Two-sided Dirac bounds for a quark with scalar confinement

In the continuum in three dimensions (ħ = c = 1, unit mass), the radial Dirac equations are G′ + κG/r = (1 + S + E − V)F and F′ − κF/r = (1 + S − E + V)G, with V = −0.7/r and S = 2 ln(1 + r). The less singular solution is taken at r = 0. Bound the lowest level above −1 for κ = −1, κ = −2 and κ = 1. Errors are relative to E.

Bounds are rounded outwards (lower ones down, upper ones up). Errors come from the printed numbers.

Eliminating F shows that Q = ∫[(G′ + κG/r)²/(1 + S + E − V) + (1 + S − E + V)G²] dr vanishes on an eigenfunction. Its denominator is positive for E > −1, as V ≤ S. Completing the square with any guess y(r) for −F/G gives Q ≥ ∫(1 + y²)(L − E)G² dr, where L = V + ((1 + S)(1 − y²) + y′ − 2κy/r)/(1 + y²). So E ≥ inf L. Since Q falls as E rises, any G with Q < 0 at a trial energy puts a level below it (Talman's minimax). Averages are taken in G². From a simple start, and with coefficients from convex optimization, each step adds the term that does best and can be rounded and proved in interval arithmetic, with near ties going to the shorter formula. A few of the others, picked by rank, are compared with it, using unrounded and uncertified optima. The tables give L at a few radii, the lower bound's error, and the time to round and prove it. Errors are measured from the middle of a validated node count's interval.

Take κ = −1.
1. With y = 0.53, L = V + (0.7191(1 + S) + 1.06/r)/1.2809 ≥ 1.25, tightest at r ≈ 0.40.
2. Adding r e^(−0.5r) removes 97% of the error. That gain would be 99% as large with e^(−r) and 48% with r/(0.2 + r). With y = 0.417 + 0.2803r e^(−0.5r), y′ + 2y/r = 0.834/r + 0.14015(6 − r)e^(−0.5r) and L ≥ 1.3989, tightest at r ≈ 0.24 and 0.90.
3. Adding 1/(1 + r) removes 58% of the error. That gain would be 91% as large with r/√(1 + r²) and 31% with r/√(0.25 + r²). With y = 0.6 + 0.134r e^(−0.5r) − 0.1908/(1 + r), y′ + 2y/r = 1.2/r + 0.067(6 − r)e^(−0.5r) − 0.1908(2 + r)/(r(1 + r)²) and L ≥ 1.4019, tightest at r ≈ 0.69.
4. Adding e^(−r) removes 94% of the error. That gain would be 96% as large with r/(2 + r) and 10% with r/(0.04 + r²). With y = 0.8057 − 0.0648r e^(−0.5r) − 0.2325/(1 + r) − 0.16483e^(−r), y′ + 2y/r = 1.6114/r + 0.0324(r − 6)e^(−0.5r) − 0.2325(2 + r)/(r(1 + r)²) + 0.16483(r − 2)e^(−r)/r and L ≥ 1.40391, tightest at r ≈ 0.28 and 0.86.
A node count gives 1.404033 < E < 1.404035.
step | L(0.07) | L(0.26) | L(0.54) | L(0.93) | L(2) | error | time
1 | 2.46 | 1.31 | 1.28 | 1.44 | 1.86 | 11% | 20 ms
2 | 1.4586 | 1.3991 | 1.4021 | 1.3990 | 1.507 | 0.37% | 80 ms
3 | 1.4067 | 1.4025 | 1.4023 | 1.4035 | 1.4774 | 0.15% | 0.2 s
4 | 1.40485 | 1.40392 | 1.40399 | 1.40393 | 1.40712 | 0.0088% | 0.5 s
G = r e^(−2.6r) has ⟨V + S⟩ ≈ −0.94985 and ⟨2.6²/(2.422 + S − V)⟩ ≈ 1.37166, whose sum is below 0.422, so E ≤ 1.422 (1.3%). G = r^0.86 e^(−2.31r) has ⟨V + S⟩ ≈ −1.000095 and ⟨(0.14/r + 2.31)²/(2.414 + S − V)⟩ ≈ 1.413972, whose sum is below 0.414, so E ≤ 1.414 (0.71%). The Schrödinger equation gives about 2.342, rest mass included, which these bounds exclude even without the node count.

Take κ = −2.
1. With y = 0.4, L = V + (0.84(1 + S) + 1.6/r)/1.16 ≥ 2.4, tightest at r ≈ 0.96.
2. Adding e^(−r) removes 95% of the error. That gain would be 99% as large with 1/(2 + r). With y = 0.494 − 0.308e^(−r), y′ + 4y/r = 1.976/r + 0.308(r − 4)e^(−r)/r and L ≥ 2.5106, tightest at r ≈ 1.1.
3. Adding r e^(−0.5r) removes 86% of the error. That gain would be 90% as large with r/(2 + r). With y = 0.644 − 0.453e^(−r) − 0.1568r e^(−0.5r), y′ + 4y/r = 2.576/r + 0.453(r − 4)e^(−r)/r + 0.0784(r − 10)e^(−0.5r) and L ≥ 2.51545, tightest at r ≈ 0.56 and 1.3.
A node count gives 2.516270 < E < 2.516271.
step | L(0.3) | L(0.67) | L(1.1) | L(1.5) | L(2) | error | time
1 | 3.37 | 2.48 | 2.42 | 2.50 | 2.65 | 4.6% | 20 ms
2 | 2.5137 | 2.5148 | 2.5106 | 2.5168 | 2.5468 | 0.23% | 0.1 s
3 | 2.5263 | 2.51571 | 2.51567 | 2.51569 | 2.51847 | 0.033% | 0.2 s
G = r² e^(−2.2r) has ⟨V + S⟩ ≈ 0.69472 and ⟨2.2²/(3.535 + S − V)⟩ ≈ 0.84019, whose sum is below 1.535, so E ≤ 2.535 (0.74%). G = r² e^(−2.85√(r² + 0.64)) has ⟨V + S⟩ ≈ 0.666989 and ⟨(2.85r/√(0.64 + r²))²/(3.5195 + S − V)⟩ ≈ 0.852411, whose sum is below 1.5195, so E ≤ 2.5195 (0.13%).

Take κ = 1.
1. With y = −0.5, L = V + (0.75(1 + S) + 1/r)/1.25 ≥ 1.24, tightest at r ≈ 0.33.
2. Adding e^(−2r) removes 94% of the error. That gain would be 95% as large with 1/(0.5 + r). With y = 0.18 − 1.96e^(−2r), y′ − 2y/r = −0.36/r + 3.92(1 + r)e^(−2r)/r and L ≥ 2.338, tightest at r ≈ 0.32 and 1.1.
3. Adding r/(0.2 + r) removes 53% of the error. That gain would be 73% as large with r/√(0.04 + r²). With y = −1.2 − 1.24e^(−2r) + 1.521r/(0.2 + r), y′ − 2y/r = 2.4/r + 2.48(1 + r)e^(−2r)/r − 7.605(1 + 10r)/(1 + 5r)² and L ≥ 2.378, tightest at r ≈ 0.30 and 1.0.
A node count gives 2.4131 < E < 2.4132.
step | L(0.1) | L(0.4) | L(0.81) | L(1.3) | L(2) | error | time
1 | 1.71 | 1.25 | 1.44 | 1.68 | 1.97 | 49% | 10 ms
2 | 3.059 | 2.352 | 2.377 | 2.359 | 2.646 | 3.1% | 0.1 s
3 | 2.518 | 2.388 | 2.391 | 2.403 | 2.637 | 1.5% | 0.2 s
G = r² e^(−2.6r) has ⟨V + S⟩ ≈ 0.39208 and ⟨(3/r − 2.6)²/(3.441 + S − V)⟩ ≈ 1.04825, whose sum is below 1.441, so E ≤ 2.441 (1.2%). G = r^1.59 e^(−2.19r) has ⟨V + S⟩ ≈ 0.32267 and ⟨(2.59/r − 2.19)²/(3.433 + S − V)⟩ ≈ 1.10955, whose sum is below 1.433, so E ≤ 2.433 (0.82%).

Without the node counts, the best bounds above put E(−2) − E(−1) between 1.101 and 1.116, and E(1) − E(−2) between −0.142 and −0.082, which fixes the sign of this spin–orbit splitting.